A spin-5 Bose gas with collision energies 8, 0, 8, 7, 5, 7: bounds for all particle numbers

N bosons of spin f = 5 share one spatial mode, so each has 11 states. With n_F the number of pairs of total spin F = 0, 2, 4, 6, 8, 10,
H = 8 n₀ + 8 n₄ + 7 n₆ + 5 n₈ + 7 n₁₀.
Bound the ground-state energy E_N for every N, and the energy per pair e = lim 2E_N/N².

Bounds are rounded outwards (lower ones down, upper ones up), and the certificate's constant and x_F terms down. Gaps and percentages come from the printed numbers, and pair fractions are rounded to sum to 1.

The energy per pair is linear in the fractions x_F of pairs with each F, and any condensate bounds it from above. In one Zeeman state the x_F are squared Clebsch–Gordan coefficients, and the energies are about 7 for |5⟩, 6.053 for |4⟩, 6.495 for |3⟩, 6.837 for |2⟩, 5.545 for |1⟩ and 6.040 for |0⟩. The lowest has x = (0, 25/143, 20/143, 28/187, 504/2717, 1470/4199). Among all superpositions of two Zeeman states, the following have the two lowest interior minima. The state √p |3⟩ + √(1 − p) |−1⟩ has at most (617/95) p² + 5.5451 (1 − p)² + 8.8522 p(1 − p), which is at most 5.153 at p = 0.351. The state √p |4⟩ + √(1 − p) |−3⟩ has at most (115/19) p² + (617/95) (1 − p)² + 8.4067 p(1 − p), which is at most 5.227 at p = 0.553. Varying all 11 amplitudes gives e ≤ 5.047, with x ≈ (0, 0.202, 0.014, 0.254, 0.275, 0.255).

For k = 1, …, 10, the rank-k multipole's square, N + 2 Σ R_k(F) n_F with the 6j symbol R_k(F) = 11{5 5 F; 5 5 k}, isn't negative. So G_k = Σ R_k(F) x_F ≥ −1/(N − 1), which tends to 0. Minimizing over the x_F under such conditions bounds e from below. Start from e ≥ 0 at x₂ = 1, and each time impose the violated one that gains most. Bounds come from the unrounded minima.
1. G₃ = (−2730 x₀ − 1232 x₂ + 805 x₄ + 1036 x₆ − 924 x₈ + 900 x₁₀)/2730 is −0.451 there. Imposing G₃ ≥ 0 gives e ≥ 3.802, at x₂ = 37/81 and x₆ = 44/81. In its place, G₁ (which was −0.90) would give 3.634, G₈ (which was −0.45) would give 2.468 and G₆ (which was −0.38) would give 2.211.
2. G₆ = (13260 x₀ − 5066 x₂ + 2040 x₄ − 1271 x₆ + 4614 x₈ + 225 x₁₀)/13260 is −0.227 there. Imposing G₆ ≥ 0 gives e ≥ 4.943, at x₂ ≈ 0.2294, x₈ ≈ 0.2253 and x₁₀ ≈ 0.5453. In its place, G₁ (which was −0.57) would give 4.008, G₅ (which was −0.14) would give 3.948 and G₈ (which was −0.015) would give 3.897.
3. G₈ = (41990 x₀ − 18734 x₂ + 6460 x₄ + 14611 x₆ + 2001 x₈ + 25 x₁₀)/41990 is −0.0913 there. Imposing G₈ ≥ 0 gives e ≥ 5.027, at x₂ ≈ 0.204, x₆ ≈ 0.224, x₈ ≈ 0.272 and x₁₀ ≈ 0.300.
All 10 now hold. As Σ x_F = 1,
8 x₀ + 8 x₄ + 7 x₆ + 5 x₈ + 7 x₁₀ ≥ 5.0272 + 5.707 G₃ + 5.346 G₆ + 0.918 G₈ + 2.4158 x₀ + 0.3262 x₄,
so for every N, 5.0272 N(N − 1) − 11.971 N ≤ 2E_N ≤ 5.047 N(N − 1). This certificate is rounded.

Unrounded, the best condensate has, for k ≤ 8, G₁ ≈ 0.00017, G₂ ≈ 0.073, G₃ ≈ 0.00013, G₄ ≈ 0.15, G₅ ≈ 0.067, G₆ ≈ 0.00036, G₇ ≈ 0.24, G₈ ≈ 0.013. With its energy rounded up to 5.047, the excess of 0.0198 over 5.0272 comes from the certificate's terms (multiplier times value in the unrounded state), led by 0.918·0.0134 for G₈ (62%), 0.3262·0.0136 for x₄ (22%), 5.346·0.000357 for G₆ (10%) and 5.707·0.000132 for G₃ (4%). The other 2% is rounding.

Any q of the bosons have at least the q-particle ground energy, so that energy per pair also bounds e. It can be taken for the plain H, or after subtracting the best multiples of the G_k.
q | levels | e ≥, plain | e ≥, with G_k | gap | time
2 | 6 | 0.000 | 5.027 | 1.9% | 1 ms
3 | 18 | 2.915 | 5.027 | 1.9% | 0.1 s
4 | 55 | 2.915 | 5.027 | 1.9% | 0.2 s
6 | 338 | 3.909 | 5.027 | 1.9% | 0.4 s
Gaps are shares of 403/66 − 5.047, the gain over the mean pair energy. So 5.027 ≤ e ≤ 5.047. With the energy capped at that upper bound, the linear program proves that the optimal condensate has x₀ ≤ 0.009 and a spin per boson, √(30 G₁), of at most 1.39.

At finite N, the bounds on E_N are:
N | ≥ (same certificate) | ≥ (linear program at this N) | ≤ (diagonalization) | ≤ (condensate)
5 | 20.3 | 27.0 | 38.0 | 50.5
6 | 39.4 | 46.4 | 58.7 | 75.8
8 | 92.8 | 101.3 | 117.1 | 141.4
9 | 127.1 | 136.1 | 157.9 | 181.7
12 | 259.9 | 270.3 | 298.3 | 333.2